The order of the 1s 4ℓ levels of charges −2, −1, +4 with masses 0.5, 1, ∞

Particles 1, 2 and 3 have charges −2, −1, +4 and masses 0.5, 1, ∞, and move in continuous space. With ħ = 1,
H = p₁² + p₂²/2 − 8/r₁ − 4/r₂ + 2/r₁₂,
where r₁ and r₂ are measured from particle 3.
Without the repulsion, the fourth S, the third P°, the second D and the lowest F° levels coincide, in the shell 1s 4ℓ. The mark ° means odd parity. In all these sectors the continuum starts at E∞ = −16, the 1s energy of the pair (1, 3). Prove in which order the levels lie, by enclosing their binding energies B = E∞ − E.

Bounds and intervals are rounded outwards (lower ends down, upper ends up). So are the percentages, which come from the printed intervals.

First-order perturbation theory, which proves no order, starts from B = 0.5000 and raises the energies by these amounts:
level | direct repulsion | B
S | 0.4611 | 0.0389
P° | 0.4921 | 0.0079
D | 0.4996 | 0.0004
F° | 0.5000 | 0.0000
It suggests the energy order S < P° < D < F°.

A proof needs an upper bound on one level to fall below a lower bound on another. Bazley's projection replaces 1/r₁₂ by the inverse of the matrix of r₁₂ on j hydrogenic states, which by Cauchy–Schwarz lowers every level. It bounds B for each level and for the next one of its sector:
level | j | B ≤ | next level's B ≤ | exponents of r₁, r₂ in its trial function
S | 16 | 0.1464 | 0.0907 | (4, 0.38) (4.6, 4.6)
P° | 14 | 0.1309 | 0.0830 | (4, 0.38) (4.6, 4.6)
D | 12 | 0.1262 | 0.0807 | (4, 0.38) (3.1, 3.1)
F° | 10 | 0.1254 | 0.0802 | (4, 0.65) (3.1, 3.1)

With ρ the bound on the next level, Temple's inequality E ≥ ⟨H⟩ − σ²/(ρ − ⟨H⟩) turns a function of small variance σ² into a lower bound, and Lehmann's method picks the best one. Rayleigh–Ritz gives the upper bound. The functions are those exponentials times angular factors and polynomials of degree up to Ω in r₁, r₂, r₁₂. Some exponents were tuned beforehand with dozens of terms, which the times leave out. Brackets give the best interval for B so far, Bazley's bound included. A level is refined, up to Ω = 11 or 380 terms, only while its interval overlaps another's, and otherwise keeps its last one.
Ω = 3 (up to 38 terms, 0.4 s): S [0.1301, 0.1464], P° [0.1231, 0.1309], D [0.1248, 0.1262], F° [0.125006, 0.125063]. In energy, this puts S below D and F°.
Ω = 4 (up to 76 terms, 1 s): S [0.1368, 0.1446], P° [0.1258, 0.1304], D [0.12506, 0.12562], F° [0.1250103, 0.1250167]. In energy, this puts S below P°; P° below D and F°; D below F°.

So the energies obey S < P° < D < F°. Between neighbours whose order is proved, B falls by 4.6 to 14% from S to P°, 0.14 to 4.1% from P° to D and 0.034 to 0.49% from D to F°. First order has every proved pair right. Upper bounds on the energies alone would have put, for example, F° below D at Ω = 3.